Three-index conditions on a few orbitals: singlet YF at 2.3 Å, (8e, 9o)

The bond is stretched from 1.94 to 2.3 Å. H is the Coulomb Hamiltonian of 8 electrons in the 9 natural orbitals of a ¹A₁ CASSCF/def2-SVP (core potential on Y) solution, with 6 inner orbitals (4 a₁, 1 b₁, 1 b₂) kept full. This finite model is defined by its integrals in double precision, and its lower bounds say nothing about the continuum.

Orbitals (C2v labels; main atomic weights; outer means beyond the valence shells):
1 (b₁), 2 (b₂): F 2pπ
3 (a₁): σ on F; F 2p 87%
4 (a₁): Y 5sσ
5 (a₁): partly outer σ
6 (a₂): Y 4dδ
7 (a₁): outer F pσ
8 (b₁), 9 (b₂): outer F pπ

The determinant Φ with occupations |222200000⟩ lies at −137.2479 hartree. E is H's lowest singlet eigenvalue, in millihartree (mEh) from there, and −E will be called the correlation energy. On which orbitals must T1 and T2′ be imposed to mend the DQG lower bound?

Energy bounds are rounded outwards (lower ones down, upper ones up). The gaps and percentages that follow come from the printed numbers.

⟨H⟩ is linear in the one- and two-electron density matrices (the moments), so its minimum under conditions that every state obeys is a lower bound, here certified in interval arithmetic. The minimizing moments are called the optimum. With annihilators a, occupations n = a†a and their total N, ⟨B†B⟩ ≥ 0 for any linear combination B of monomials aa (D), a†a† (Q) or a†a (G). For aaa (T1) or a†aa (T2), the three-electron terms cancel in ⟨B†B + BB†⟩ ≥ 0. T2′ is ⟨B†B + CC†⟩ ≥ 0, where C is of type a†aa and B adds single annihilators to it. The moments are spin-invariant, and obey the sum rules ⟨X(N − 8)⟩ = ⟨XS_z⟩ = 0 for X = 1 or a†a.

Full CI (1,380 ¹A₁ functions) gives a state Ψ with the leading weights |222200000⟩ 0.922, |222020000⟩ 0.023, |222002000⟩ 0.022, |112200011⟩ 0.0058, |121200110⟩ 0.0056, |211200101⟩ 0.0056 and occupations 1.979, 1.979, 1.977, 1.904, 0.051, 0.046, 0.023, 0.021, 0.021. Ψ proves E ≤ −112.971 and is numerically exact, so a lower bound's gap to that is its own slack. DQG gives E ≥ −117.05 in 0.4 s, a gap of 4.079 mEh, or 3.6% of the correlation energy.

Restricted to k orbitals, T1 and T2′ are matrices with one row for each operator, or k(2k² − k + 1) spin-adapted rows. The DQG optimum, with (uncertified) occupations 1.975, 1.975, 1.972, 1.901, 0.056, 0.054, 0.024, 0.022, 0.022, violates them by over 10⁻⁵ on 11 of the 36 pairs, 61 of the 84 triples and 119 of the 126 quadruples of orbitals. An eigenvalue is the least value of a condition's mean square over B with coefficients of norm 1. Each line below adds the conditions on one of the most violated sets to DQG, or on all sets of a size at once, as separate matrices.
orbitals | rows | lowest eigenvalue | E ≥ | DQG gap closed
{6,7} | 14 | −0.0017 | −117.03 | 0.5%
{1,8} | 14 | −0.00055 | −117.01 | 1.0%
{5,6,7} | 48 | −0.0020 | −117.01 | 1.0%
{3,6,7} | 48 | −0.0020 | −117.03 | 0.5%
{4,5,6} | 48 | −0.0018 | −116.74 | 7.6%
{3,4,5,7} | 116 | −0.0032 | −116.79 | 6.4%
{3,5,6,7} | 116 | −0.0024 | −116.91 | 3.4%
{4,5,6,7} | 116 | −0.0022 | −116.44 | 15%
{3,4,5,6} | 116 | −0.0021 | −116.70 | 8.6%
all pairs | 504 | – | −116.94 | 2.7%
all triples | 4032 | – | −116.14 | 22%

Now grow the best of those quadruples, 4 [Y 5sσ], 5 [partly outer σ], 6 [Y 4dδ] and 7 [outer F pσ], by adding each time the orbital that exposes the lowest eigenvalue. The DQG optimum violates T1 on the set. For B = a₆↑a₅↑a₄↓ (braces are anticommutators), {B†, B} = n₄↓n₅↑n₆↑ + (1−n₄↓)(1−n₅↑)(1−n₆↑) = 1 − n₄↓ − n₅↑ − n₆↑ + n₄↓n₅↑ + n₄↓n₆↑ + n₅↑n₆↑ has the mean 0.0005 in Ψ, but −0.0017 in that optimum.
The DQG optimum violates T2′ on the set. Take B₁ = a†₇↓a₇↑a₅↑, B₂ = a†₅↓a₇↑a₅↑ and B₃ = a†₆↓a₆↑a₅↑.
rounded mean of | Ψ | DQG
{B₁†, B₁} = n₅↑n₇↑(1−n₇↓) + (1−n₅↑)(1−n₇↑)n₇↓ = n₇↓ + n₅↑n₇↑ − n₅↑n₇↓ − n₇↑n₇↓ | 0.0061 | 0.0045
{B₂†, B₂} = n₅↑(1−n₅↓)n₇↑ + (1−n₅↑)n₅↓(1−n₇↑) | 0.0005 | 0.0013
{B₃†, B₃} = n₅↑n₆↑(1−n₆↓) + (1−n₅↑)(1−n₆↑)n₆↓ | 0.0000 | 0.0000
{B₁†, B₂} = −[n₅↑n₇↑ − (1−n₅↑)(1−n₇↑)]a†₅↓a₇↓ = (1 − n₅↑ − n₇↑)a†₅↓a₇↓ | −0.0017 | −0.0027
{B₁†, B₃} = [n₅↑ + (1−n₅↑)]a†₆↓a†₇↑a₇↓a₆↑ = a†₆↓a†₇↑a₇↓a₆↑ | 0.0000 | 0.0010
{B₂†, B₃} = −[n₅↑ + (1−n₅↑)]a†₆↓a†₇↑a₆↑a₅↓ = −a†₆↓a†₇↑a₆↑a₅↓ | 0.0000 | 0.0004
For B = B₁ + B₂ − B₃, the last column gives ⟨B†B + BB†⟩ = 0.0045 + 0.0013 + 0.0000 − 2×0.0027 − 2×0.0010 − 2×0.0004 = −0.0024, against 0.0032 in Ψ. With 116 rows on {4,5,6,7} (0.4 s), E ≥ −116.44: 15% of the DQG gap is closed.

Adding orbital 1, 2, 3, 8 or 9 would expose an eigenvalue of −0.0016, −0.0016, −0.0045, −0.0013 or −0.0013, so 3 [σ on F] is next. The previous optimum violates T1 on the enlarged set. For B = a₇↑a₅↑a₃↑, {B†, B} = n₃↑n₅↑n₇↑ + (1−n₃↑)(1−n₅↑)(1−n₇↑) = 1 − n₃↑ − n₅↑ − n₇↑ + n₃↑n₅↑ + n₃↑n₇↑ + n₅↑n₇↑ has the mean 0.0004 in Ψ, but −0.0007 in that optimum.
The previous optimum violates T2′ on the enlarged set. Take B₁ = a†₅↓a₅↑a₃↑ and B₂ = a†₅↓a₇↑a₃↑.
rounded mean of | Ψ | optimum
{B₁†, B₁} = n₃↑n₅↑(1−n₅↓) + (1−n₃↑)(1−n₅↑)n₅↓ = n₅↓ + n₃↑n₅↑ − n₃↑n₅↓ − n₅↑n₅↓ | 0.0008 | 0.0022
{B₂†, B₂} = n₃↑(1−n₅↓)n₇↑ + (1−n₃↑)n₅↓(1−n₇↑) | 0.0006 | 0.0003
{B₁†, B₂} = [n₃↑(1−n₅↓) − (1−n₃↑)n₅↓]a†₅↑a₇↑ = (n₃↑ − n₅↓)a†₅↑a₇↑ | 0.0001 | −0.0016
In the last column the cross term's size exceeds the Cauchy–Schwarz limit √(0.0022×0.0003) = 0.0008. For B = B₁ + 2B₂, ⟨B†B + BB†⟩ = 0.0022 + 4×0.0003 − 4×0.0016 = −0.0030, against 0.0036 in Ψ. With 230 rows on {3,4,5,6,7} (0.6 s), E ≥ −116.12: 23% of the DQG gap is closed.

Adding orbital 1, 2, 8 or 9 would expose an eigenvalue of −0.0038, −0.0038, −0.0021 or −0.0021, so 1 [F 2pπ] is next. The previous optimum violates T1 on the enlarged set. For B = a₇↑a₃↑a₁↑, {B†, B} = n₁↑n₃↑n₇↑ + (1−n₁↑)(1−n₃↑)(1−n₇↑) = 1 − n₁↑ − n₃↑ − n₇↑ + n₁↑n₃↑ + n₁↑n₇↑ + n₃↑n₇↑ has the mean 0.0008 in Ψ, but −0.0003 in that optimum.
The previous optimum violates T2′ on the enlarged set. Take B₁ = a†₅↓a₇↑a₁↑ and B₂ = a†₅↓a₅↑a₁↑.
rounded mean of | Ψ | optimum
{B₁†, B₁} = n₁↑(1−n₅↓)n₇↑ + (1−n₁↑)n₅↓(1−n₇↑) = n₅↓ − n₁↑n₅↓ + n₁↑n₇↑ − n₅↓n₇↑ | 0.00931 | 0.00946
{B₂†, B₂} = n₁↑n₅↑(1−n₅↓) + (1−n₁↑)(1−n₅↑)n₅↓ | 0.00125 | 0.00172
{B₁†, B₂} = [n₁↑(1−n₅↓) − (1−n₁↑)n₅↓]a†₇↑a₅↑ = (n₁↑ − n₅↓)a†₇↑a₅↑ | −0.00246 | −0.00438
In the last column the cross term's size exceeds the Cauchy–Schwarz limit √(0.00946×0.00172) = 0.00403. For B = B₁ + 2B₂, ⟨B†B + BB†⟩ = 0.00946 + 4×0.00172 − 4×0.00438 = −0.00118, against 0.00447 in Ψ. With 402 rows on {1,3,4,5,6,7} (0.7 s), E ≥ −116.01: 25% of the DQG gap is closed.

Adding orbital 2, 8 or 9 would expose an eigenvalue of −0.0074, −0.0019 or −0.0034, so 2 [F 2pπ] is next. With 644 rows on {1,2,3,4,5,6,7} (1.2 s), E ≥ −115.70: 33% of the DQG gap is closed.

Adding orbital 8 or 9 would expose an eigenvalue of −0.0035 or −0.0035, so 8 [outer F pπ] is next. With 968 rows on {1,2,3,4,5,6,7,8} (2.9 s), E ≥ −115.11: 48% of the DQG gap is closed.

Orbital 9 [outer F pπ] comes last. With 1,386 rows on {1,2,3,4,5,6,7,8,9} (6.6 s), E ≥ −113.253: 93% of the DQG gap is closed, and 0.282 mEh (0.25% of the correlation energy) is left.

So 8 of the 9 orbitals, with 70% of the rows, bring 51% of what all 9 gain.